A particle in a convex heptagon

The vertices are A(0, 0), B(2, 0), C(3, 1), D(3, 2), E(2, 3), F(1, 3) and G(0, 2). Bound the lowest eigenvalue λ of the continuum −∇² with hard walls.

Bounds are rounded outwards (lower ones down, upper ones up), and mean energies are rounded up. Gaps and errors come from the printed bounds.

Each side has a linear function d that vanishes on it, and a point's distance from it is d/|∇d|.

side | function | length | value at (3/2, 3/2) | length/distance
AB | d₁ = y | 2 | 3/2 | 4/3
BC | d₂ = y + 2 − x | √2 | 2 | 1
CD | d₃ = 3 − x | 1 | 3/2 | 2/3
DE | d₄ = 5 − x − y | √2 | 2 | 1
EF | d₅ = 3 − y | 1 | 3/2 | 2/3
FG | d₆ = x + 2 − y | √2 | 2 | 1
GA | d₇ = x | 2 | 3/2 | 4/3

The area is S = 7.5, the perimeter P = 10.2426, and the last column adds up to Q = 7.0000. As d₂ + d₆ = 4, the inradius is R ≤ 4/(√2 + √2) ≤ 1.415. With j = 2.4048255… the first zero of J₀, the classical inequalities for convex regions give:

name | inequality | bound
Hersch | λ ≥ (π/2R)² | 1.232
Makai | λ ≥ (πP/4S)² | 1.150
Faber–Krahn | λ ≥ πj²/S | 2.422
Pólya–Szegő | λ ≤ j²Q/2S | 2.699
Pólya | λ ≤ (πP/2S)² | 4.602

Next, |∇ψ|² = (∂yψ)² + (∂xψ)². The longest chords in these directions are 3×(0, 1) (between F and (1, 0)) and 3×(1, 0) (between G and D). On a chord t×v, the squared derivative along v costs at least π²/t², so λ ≥ π²(1/9 + 1/9) ≥ 2.193.

Barta's bound is the infimum of −∇²φ/φ for a positive φ. With φ = d₁^0.8 d₂^0.3 d₃^0.8 d₄^0.3 d₅^0.8 d₆^0.3 d₇^0.8 that ratio is

0.16/d₁² + 0.42/d₂² + 0.16/d₃² + 0.42/d₄² + 0.16/d₅² + 0.42/d₆² + 0.16/d₇² − 0.48/(d₁d₂) + 0.48/(d₁d₄) + 1.28/(d₁d₅) + 0.48/(d₁d₆) − 0.48/(d₂d₃) + 0.48/(d₂d₅) + 0.36/(d₂d₆) + 0.48/(d₂d₇) − 0.48/(d₃d₄) + 0.48/(d₃d₆) + 1.28/(d₃d₇) − 0.48/(d₄d₅) + 0.48/(d₄d₇) − 0.48/(d₅d₆) − 0.48/(d₆d₇).

Exact Bernstein coefficients on 13 triangles show it to be at least 1.8. At (1.6, 1.6), where d = (1.6, 2, 1.4, 1.8, 1.4, 2, 1.6), it is 1.813. This bound is below Faber–Krahn's.

Crouzeix–Raviart elements prove λ₂ ≥ 5.95, so Temple's bound is mean − variance/(5.95 − mean). The trial states are d₁d₂d₃d₄d₅d₆d₇ times a polynomial. The mean energy and variance below belong to the polynomial that is best for Temple, and Rayleigh's upper bound has its own.

degree | terms | mean | variance | Temple | Rayleigh | gap/Rayleigh | time
0 | 1 | 2.9902 | 3.64415 | 1.758 | 2.9902 | 41% | 10 ms
1 | 3 | 2.869 | 3.34 | 1.784 | 2.708 | 34% | 10 ms
2 | 6 | 3.033 | 3.25 | 1.918 | 2.580 | 26% | 10 ms
4 | 15 | 3.0284 | 2.666 | 2.115 | 2.525 | 16% | 20 ms
6 | 28 | 2.964 | 2.246 | 2.211 | 2.512 | 12% | 40 ms
8 | 45 | 2.910 | 1.952 | 2.267 | 2.5084 | 9.6% | 60 ms

Lehmann–Goerisch with 686 quintic finite-element functions gives 2.505745 ≤ λ ≤ 2.505757. Measured from the latter, Temple's error at degree 8 is about 90 times Rayleigh's. At G, with 135.0°, ψ grows as r^1.33, but these polynomials as r².